Torsional levels of 1,2-dibromo-1,1-dichloroethane

Let φ be the Br–C–C–Br dihedral angle of 1,2-dibromo-1,1-dichloroethane (SMILES ClC(Cl)(Br)CBr). In cm⁻¹, on 2π-periodic functions,

H = −(d/dφ)F(d/dφ) + V, F = 0.294 + 0.041 cos 2φ + 0.017 cos 3φ,
V = 1613 + 77 cos φ + 4 cos 2φ + 1533 cos 3φ − 9 cos 4φ − 2 cos 5φ.

V was fitted to MP2/def2-TZVP energies along a relaxed scan (rms error 30 cm⁻¹), and F to the inverse reduced moment of inertia; the rounded numbers define H. Let E₀ < E₁ < … be the levels whose states are even in φ. Bound the ground level E₀ and the spacings above it, and find what they prove about the shape of 1,2-dibromo-1,1-dichloroethane. All claims are about this model, not about experiment.

Bounds, including derived ones, the tabulated min U and any figure marked "at least", are rounded outwards (lower ones down, upper ones up). Percentages come from the printed numbers.

Between 0° and 180°, V peaks at 0° (3216.0) and 120° (3111.1). The well at 60° has V = 119.531 and V″ = 13722.0, so its harmonic quantum is √(2·0.255921·13722.0) = 83.806 and its harmonic ground level 161.434. The well at 180° has V = 0.000 and V″ = 13952.0, so its harmonic quantum is √(2·0.318000·13952.0) = 94.199 and its harmonic ground level 47.100.

For any S(φ), Barta's inequality with exp S gives E₀ ≥ min U, where U = V − (FS′)′ − FS′². A cosine series S makes U a polynomial in cos φ, whose minimum is checked by Sturm's theorem.

S = −23 cos φ gives U ≈ 1540.7 + 73.0 cos φ + 71.3 cos 2φ + 1527.1 cos 3φ − 4.4 cos 4φ + 0.2 cos 5φ, with the minima 15.2 at 61° and 7.3 at 180°.

S = −58.59 cos φ + 22.224 cos 2φ gives a U with the minima 46.9260 at 63° and 46.8843 at 177°.

S = −62.03505 cos φ + 25.284947 cos 2φ + 1.737887 cos 3φ gives a U with the minima 46.915832 at 64°, 46.915767 at 174° and 46.915766 at 180°.

cosines in S | best min U found | distance to the upper bound 46.915970, relative to the zero-point energy 46.9 | time
1 | 7.3 | 84% | 70 ms
2 | 46.884 | 0.068% | 100 ms
3 | 46.91576 | 0.00045% | 200 ms

Excited levels need another argument. Keep cos mφ for m ≤ M. Within the omitted waves H ≥ 0.246m², and only the first 5 of them couple back, so a finite matrix bounds every level from below. That floor passes E₁ only from m ≈ √(161.4/0.246) = 25.6. The upper ends are Ritz values, and the results after this table use M = 70.

M | E₀ | E₁ | time
14 | [−334, 78] | [−303, 198] | 10 ms
28 | [−177, 48] | [−154, 163] | 20 ms
42 | [46.887, 46.917] | [69, 162] | 40 ms
56 | [46.915968, 46.915970] | [161.373815, 161.373821] | 60 ms
70 | [46.915969, 46.915970] | [161.373819, 161.373820] | 90 ms

In this table Barta's bound with 3 cosines is passed at M = 56. The lowest harmonic level, 47.100, is too high by at least 0.18.

With E₁ in [161.373819, 161.373820], the spacing E₁ − E₀ is 114.45 to 114.46. The same truncation works in the other sector, where the bounds are subtracted before rounding. Among sin mφ, the lowest level is 93.473 to 93.474 above E₀. E₀ is about 3064.2 below the lowest peak, at 120°.

Which levels belong to the well at 60°? A Ritz vector's residual, over the certified distance to the neighbouring levels, bounds the error in any probability (Davis–Kahan), here by 6×10⁻⁶. The weights from 0° to 120°, with its symmetric images, are:

level | energy | weight
E₀ | [46.915969, 46.915970] | ≤ 0.001
E₁ | [161.373819, 161.373820] | ≥ 0.999

So E₁ is the first of these levels to lie mostly in that range, and it is below the well's rim, 3111.1. That conformer of 1,2-dibromo-1,1-dichloroethane is 114.45 to 114.46 cm⁻¹ above the ground level. Against the well at 180°, the minima alone would say 119.53, and the harmonic levels 114.33.

Gaps and ratios use the printed bounds unless stated. Intermediate decimals and uncertified values are each rounded from full precision.